Rotational levels of ⁷Li⁶³Cu up to J = 40

For the ¹Σ⁺ state of ⁷Li⁶³Cu, let ρ = r/(2.315 Å) > 0 be the scaled bond length and z = 1 − 1/ρ. At rotational quantum number J, in cm⁻¹,

H_J = 0.4983(−d²/dρ² + J(J + 1)/ρ²) + V, V = 70900z² − 15000z³ − 63000z⁴ − 3000z⁵ + 340000z⁶.

The constant B = 0.4983 belongs to the reduced mass 6.3123 u. V was fitted to CCSD(T)/def2-TZVPP energies from 1.89 to 2.99 Å (rms error 1 cm⁻¹ about its unrounded minimum) and made to keep a single well outside that range; the rounded numbers define H_J.

Bound the lowest eigenvalue E(J) for J ≤ 40, and the rotational constant B₀ = 0.4983⟨1/ρ²⟩ of the J = 0 state. All claims are about this model, not about experiment.

Bounds, including the coefficients of linear ones, the range of B₀'s percentage change and any figure marked "at least", are rounded outwards (lower ones down, upper ones up). Gaps and percentages come from the printed numbers.

By Sturm's theorem V ≥ 62940(z − 0.00012)² − 0.01 for all z < 1. The right side is Kratzer's potential, 62940/ρ² − 125864.9/ρ + 62924.89. Its 1/ρ² term joins the centrifugal one, leaving a Coulomb problem at any J. With g = 62940/0.4983 = 126309.452 and n = ½ + √(g + (J + ½)²),

E(J) ≥ 62940·0.99988²·(1 − g/n²) − 0.01.

At J = 0, n = 355.900763 and E ≥ 176.7; at J = 40, n = 358.200576 and E ≥ 979.9. The curve 62900z², also under V and with its own g = 126229.179, gives a lower bound β on the next level when n is raised by 1.

Trial functions ρ^p exp(−bρ) have rational moments. For J = 0 take p = 376.16 and b = 375, so that (752.32 − k)⟨zᵏ⁺¹⟩ = (2.32 − 2k)⟨zᵏ⟩ + k⟨zᵏ⁻¹⟩ and ⟨z⟩ = 0.00308, ⟨z²⟩ = 0.001332304, ⟨z³⟩ = 5.237×10⁻⁶, ⟨z⁴⟩ = 5.3083×10⁻⁶, ⟨z⁵⟩ = −1.23×10⁻⁸ and ⟨z⁶⟩ = 3.564×10⁻⁸. The kinetic energy is 0.4983·375²/751.32 = 93.26710 and ⟨V⟩ = 94.46037 − 0.07855 − 0.33443 + 0.00004 + 0.01212. The sum ε, rounded up below, is an upper bound, and with the variance σ² Temple's lower bound is ε − σ²/(β − ε).

J | Kratzer's bound | p | b | ε | σ² | β | Temple's bound
0 | 176.7 | 376.16 | 375 | 187.3267 | 3.18 | 527.8 | 187.3173
10 | 231.3 | 376.45 | 375 | 241.8337 | 3.13 | 581.9 | 241.8244
20 | 384.4 | 376.3 | 374 | 394.9901 | 3.62 | 733.8 | 394.9793
30 | 634.7 | 376.6 | 373 | 645.5015 | 3.68 | 982.1 | 645.4904
40 | 979.9 | 377.5 | 372 | 991.2665 | 3.88 | 1324.5 | 991.2547

At J = 40 the gap between the bounds, relative to the rotational energy 803.9, is 1.4% with Kratzer's curve (200 ms) and 0.0015% with Temple's (60 ms, given β). Mixing in the powers ρ^(p−2) to ρ^(p+2) gives [991.262648, 991.262650], or 2.5×10⁻⁷% (4 ms, given β, p and b), and with ρ^(p−4) to ρ^(p+4) the gap is 1.2×10⁻⁷% (6 ms). Those nine functions give 187.323771 ≤ E(0) ≤ 187.323772, 241.830784 ≤ E(10) ≤ 241.830785, 394.986412 ≤ E(20) ≤ 394.986413, 645.498006 ≤ E(30) ≤ 645.498007 and 991.262649 ≤ E(40) ≤ 991.262650.

H_J is linear in λ = J(J + 1), so E is a minimum of linear functions and concave in λ. It lies above the chord from λ = 0 to 1640, and below the line given by the J = 0 trial function, whose ⟨1/ρ²⟩ is 750²/(752.32·751.32). For all 41 values of J at once,

187.323 + 0.490206λ ≤ E(J) ≤ 187.3267 + 0.495891λ.

At J = 20 (λ = 420) this reads 393.20952 ≤ E ≤ 395.60092. The chord loses 1.8 there, against 11 for Kratzer's curve.

B₀ is the slope at λ = 0, so it lies between the slopes of the chords on either side. The operator is just as well defined for the unphysical λ = ±¼. Thirteen functions give E ≥ 187.19979487 at λ = −¼, E ≤ 187.32377101 at 0 and E ≥ 187.44774670 at ¼, so 0.4959027 ≤ B₀ ≤ 0.4959046. Zero-point motion thus changes the rotational constant of ⁷Li⁶³Cu by −0.4811% to −0.4807%. Dunham's first-order estimate, with ω = 2√(0.4983·70900) and a₁ = −15000/70900 − 2, is B + 3B²(1 + a₁)/ω = 0.49589923, too low by at least 3.4×10⁻⁶.

Concavity also makes the rigid rotor E(0) + B₀λ an upper bound. Its certified excess, beside the usual centrifugal estimate (0.4983²/70900)λ², is:

J | excess | estimate
10 | [0.04228, 0.04250] | 0.042376
20 | [0.61649, 0.61730] | 0.617780
30 | [3.0152, 3.0171] | 3.0290
40 | [9.3415, 9.3447] | 9.4194

At J = 40 the estimate is too high by at least 0.074.

Gaps and ratios use the printed bounds unless stated. Intermediate decimals and uncertified values are each rounded from full precision.